A nuclear rotor with two frozen quasiparticles at spin 7: bounds from sums of squares

A rigid core with rotational constants a_k = 12, 4, 3 carries a fixed angular momentum j = (11/2, 0, 13/2). Its energy is Σ a_k (S_k − j_k)², less the constant 489.75. On the 15 states of S = 7, with [S_x, S_y] = iS_z,
H = 12 S_x² + 4 S_y² + 3 S_z² − 132 S_x − 39 S_z.
Bound the lowest eigenvalue E.

Bounds are rounded outwards (lower ones down, upper ones up). Gaps and percentages come from the printed numbers, unless stated otherwise.

A coherent state along the unit vector n has ⟨S_x²⟩ = 45.5 n_x² + 3.5, so ⟨H⟩ = 546 n_x² + 182 n_y² + 136.5 n_z² − 924 n_x − 273 n_z + 66.5. At n = (√0.5644, 0, 0.66), E ≤ −440.22. At the unrounded minimum the curvatures of ⟨H⟩/S are 71.974 and 110.14, so harmonic fluctuations would lower its −440.229 by (√110.14 − √71.974)²/4, to −441.240 (uncertified). With m the projection on the unrounded best n, the states m = 6 and 5 lie 91.1 and 187 above m = 7, and |⟨7|H|5⟩| ≈ 14.0. Mixing m ≥ 5 gives E ≤ −441.301, m ≥ 3 gives E ≤ −441.354 and m ≥ −1 gives E ≤ −441.356.

Berezin–Lieb. H is an integral over coherent-state projectors, which resolve the identity, of a function found by S_x → 8 n_x and S_x² → 8·8.5 n_x² − 4. So E is at least that function's minimum on the sphere. The function is 816 n_x² + 272 n_y² + 204 n_z² − 1056 n_x − 312 n_z − 76. Completing squares, E ≥ −76 − 528²/816 − 156²/204 ≥ −536.95.

Real squares. Adding 0.64 times the Casimir S_x² + S_y² + S_z² = 56 gives H + 35.84 = 12.64 S_x² + 4.64 S_y² + 3.64 S_z² − 132 S_x − 39 S_z. Completing each square, E ≥ −35.84 − 66²/12.64 − 19.5²/3.64 ≥ −484.93. Equality would need the sharp values S_x ≈ 5.22, S_y = 0 and S_z ≈ 5.36, against ΔS_x ΔS_y ≥ |⟨S_z⟩|/2 ≈ 2.68.

Complex squares are positive too, and bring in the commutators:
A = 12.49 S_x + 6.44 iS_y − 64.99, A†A = 156.0001 S_x² + 41.4736 S_y² − 1623.4502 S_x − 80.4356 S_z + 4223.7001,
B = 3.49 S_z − 2.02 iS_y − 16.28, B†B = 4.0804 S_y² + 12.1801 S_z² − 7.0498 S_x − 113.6344 S_z + 265.0384.
With 0.49 times the Casimir,
H + 27.44 = 12.49 S_x² + 4.49 S_y² + 3.49 S_z² − 132 S_x − 39 S_z = A†A/12.49 + B†B/3.49 + r S_y² − 64.99²/12.49 − 16.28²/3.49,
where r = 4.49 − 6.44²/12.49 − 2.02²/3.49 ≈ 0.00029 > 0. So E ≥ −27.44 − 64.99²/12.49 − 16.28²/3.49 ≥ −441.55.

Diagonalization gives E ≤ −441.35632, which is about 1.13 below the best coherent state's −440.229. Gaps are shares of that 1.13. The ground state's unrounded moments give ⟨A†A/12.49⟩ ≈ 0.080, ⟨B†B/3.49⟩ ≈ 0.11 and ⟨r S_y²⟩ ≈ 0.0012. The harmonic estimate is too high by 10%. The best sums of squares of polynomials of degree d in the spin give these bounds, beside the (uncertified) moments of their dual solutions. Each row has its own certificate, which isn't printed, so d = 1 can beat the rounded squares above.
d | operators | E ≥ | gap | ⟨S_x²⟩ | ⟨S_y²⟩ | ⟨S_z²⟩ | ⟨S_x⟩ | ⟨S_z⟩ | time
1 | 4 | −441.54729 | 17% | 28.27 | 4.51 | 23.22 | 5.20 | 4.66 | 20 ms
2 | 9 | −441.35633 | 0.00088% | 28.37 | 4.35 | 23.28 | 5.21 | 4.66 | 50 ms
exact | – | −441.35633 | – | 28.37 | 4.35 | 23.28 | 5.21 | 4.66 | –

For other spins, with the linear terms multiplied by S/7, the energy, that scale and each method's gap are below. The row S = 7 uses the figures above, and the others unrounded ones.
S | E ≤ | scale | Berezin–Lieb | real squares | d = 1 | d = 2
7/2 | −101.05 | 0.410 | 12139% | 5120% | 43% | ≤0.01%
7 | −441.35 | 1.13 | 8460% | 3856% | 17% | 0.00088%
14 | −1840.66 | 2.57 | 7300% | 3459% | 7.7% | ≤0.01%
28 | −7514.07 | 5.45 | 6817% | 3292% | 3.7% | ≤0.01%